Symmetry sectors of the t–J model on the complete bipartite graph of 2 + 3 sites

The bonds ⟨ij⟩ are 1–3, 1–4, 1–5, 2–3, 2–4, 2–5. N electrons, at most one to a site, hop with amplitude −t and interact by Σ J(Sᵢ·Sⱼ − nᵢnⱼ/4). Enclose the lowest eigenvalue E₀, and find its symmetry, for
  (a) N = 4; t = 1; J = 2
  (b) N = 4; t = 1; J = 6

The distance from E₀ to the levels of any other sector is rounded down.

(a) Label an empty site 0, and order the creation operators by site, ↑ before ↓. A symmetry relabels them, and reordering gives a sign. Take Sᶻ = 0, which every multiplet has. Split the 30 states by their signs under the site swap (1 2)(3 4), the site swap (1 2) and ↑ ↔ ↓. In a sector, the amplitudes of a few configurations fix the rest, and each row below gives Hψ at one of them.

Sector (+ + +), on ↑↓↑↓0, ↑↓↑0↓, ↑0↑↓↓: [[−2, 0, −2], [0, −2, 1], [−1, 1, −3]]. Each diagonal entry, less the sizes of the rest of its row, gives the start of a Gershgorin disc: −4, −3, −5. So no level is below −5.

Sector (+ + −), on ↑↓↑0↓, ↑0↑↓↓: [[−2, 1], [1, −1]]. Gershgorin's discs start at −3, −2. So no level is below −3.

Sector (+ − +), on ↑↑↓↓0, ↑↑↓0↓, ↑↓↑↓0, ↑↓↑0↓, ↑0↑↓↓, ↑0↓↓↑: [[−4, 0, 4, 0, 0, −2], [0, −4, 0, 4, 2, 0], [2, 0, −2, 0, −2, 0], [0, 2, 0, −2, 1, 1], [0, 1, −1, 1, −1, 1], [−1, 0, 0, 2, 2, −2]]. Its characteristic polynomial is x⁶ + 15x⁵ + 63x⁴ − 414x² − 540x = x(x + 6)(x² − 6)(x² + 9x + 15). The factor x² + 9x + 15 first vanishes at −9/2 − √21/2 ≈ −6.79 and x² − 6 first vanishes at −√6 ≈ −2.45. The lowest root is −9/2 − √21/2 ≈ −6.7913.

Sector (+ − −), on ↑↑↓↓0, ↑↑↓0↓, ↑↓↑0↓, ↑0↑↓↓, ↑0↓↓↑: [[−4, 0, 0, 0, −2], [0, −4, 0, 2, 0], [0, 0, −2, 1, −1], [0, 1, 1, −3, −1], [−1, 0, −2, −2, −2]]. Its polynomial is x⁵ + 15x⁴ + 79x³ + 162x² + 62x − 112 = (x² + 8x + 14)(x³ + 7x² + 9x − 8). At x = −5 − u, x³ + 7x² + 9x − 8 is −(u³ + 8u² + 14u + 3), which has no zero for u ≥ 0. The lowest root is −4 − √2 ≈ −5.4142.

Sector (− + +), on ↑↓↑0↓, ↑0↑↓↓, ↑0↓↓↑: [[−2, 1, −1], [1, −1, 1], [−2, 2, −2]]. Gershgorin's discs start at −4, −3, −6. So no level is below −6.

Sector (− + −), on ↑↓↑↓0, ↑↓↑0↓, ↑0↑↓↓, ↑0↓↓↑: [[−2, 0, −2, 0], [0, −2, 1, 1], [−1, 1, −3, −1], [0, 2, −2, −2]]. Gershgorin's discs start at −4, −4, −6, −6. So no level is below −6.

Sector (− − +), on ↑↑↓0↓, ↑↓↑0↓, ↑0↑↓↓: [[−4, 4, −2], [2, −2, 1], [−1, 1, −3]]. Its polynomial is x³ + 9x² + 15x = x(x² + 9x + 15). The lowest root is −9/2 − √21/2 ≈ −6.7913.

Sector (− − −), on ↑↑↓0↓, ↑↓↑↓0, ↑↓↑0↓, ↑0↑↓↓: [[−4, 0, 0, −2], [0, −2, 0, −2], [0, 0, −2, 1], [−1, −1, 1, −1]]. Gershgorin's discs start at −6, −4, −3, −4. So no level is below −6.

So E₀ = −9/2 − √21/2 ≈ −6.7913, in sectors (+ − +) and (− − +). Every level of the other sectors is at least 0.79 higher. A bound from the fully symmetric sector alone would have been false.

(b) Split the 30 states by their signs under the site swap (1 2)(3 4), the site swap (1 2) and ↑ ↔ ↓.

Sector (+ + +), on ↑↓↑↓0, ↑↓↑0↓, ↑0↑↓↓: [[−6, 0, −2], [0, −6, 1], [−1, 1, −9]]. Gershgorin's discs start at −8, −7, −11. So no level is below −11.

Sector (+ + −), on ↑↓↑0↓, ↑0↑↓↓: [[−6, 1], [1, −3]]. Gershgorin's discs start at −7, −4. So no level is below −7.

Sector (+ − +), on ↑↑↓↓0, ↑↑↓0↓, ↑↓↑↓0, ↑↓↑0↓, ↑0↑↓↓, ↑0↓↓↑: [[−12, 0, 12, 0, 0, −2], [0, −12, 0, 12, 2, 0], [6, 0, −6, 0, −2, 0], [0, 6, 0, −6, 1, 1], [0, 1, −1, 1, −3, 3], [−1, 0, 0, 2, 6, −6]]. Its polynomial is x⁶ + 45x⁵ + 639x⁴ + 2592x³ − 3870x² − 17172x = x(x + 18)(x² − 6)(x² + 27x + 159). The factor x² + 27x + 159 first vanishes at −27/2 − √93/2 ≈ −18.32 and x² − 6 first vanishes at −√6 ≈ −2.45. The lowest root is −27/2 − √93/2 ≈ −18.3218.

Sector (+ − −), on ↑↑↓↓0, ↑↑↓0↓, ↑↓↑0↓, ↑0↑↓↓, ↑0↓↓↑: [[−12, 0, 0, 0, −2], [0, −12, 0, 2, 0], [0, 0, −6, 1, −1], [0, 1, 1, −9, −3], [−1, 0, −2, −6, −6]]. Gershgorin's discs start at −14, −14, −8, −14, −15. So no level is below −15.

Sector (− + +), on ↑↓↑0↓, ↑0↑↓↓, ↑0↓↓↑: [[−6, 1, −1], [1, −3, 3], [−2, 6, −6]]. Gershgorin's discs start at −8, −7, −14. So no level is below −14.

Sector (− + −), on ↑↓↑↓0, ↑↓↑0↓, ↑0↑↓↓, ↑0↓↓↑: [[−6, 0, −2, 0], [0, −6, 1, 1], [−1, 1, −9, −3], [0, 2, −6, −6]]. Gershgorin's discs start at −8, −8, −14, −14. So no level is below −14.

Sector (− − +), on ↑↑↓0↓, ↑↓↑0↓, ↑0↑↓↓: [[−12, 12, −2], [6, −6, 1], [−1, 1, −9]]. Its polynomial is x³ + 27x² + 159x = x(x² + 27x + 159). The lowest root is −27/2 − √93/2 ≈ −18.3218.

Sector (− − −), on ↑↑↓0↓, ↑↓↑↓0, ↑↓↑0↓, ↑0↑↓↓: [[−12, 0, 0, −2], [0, −6, 0, −2], [0, 0, −6, 1], [−1, −1, 1, −3]]. Gershgorin's discs start at −14, −8, −7, −6. So no level is below −14.

So E₀ = −27/2 − √93/2 ≈ −18.3218, in sectors (+ − +) and (− − +). Every level of the other sectors is at least 3.32 higher. A bound from the fully symmetric sector alone would have been false.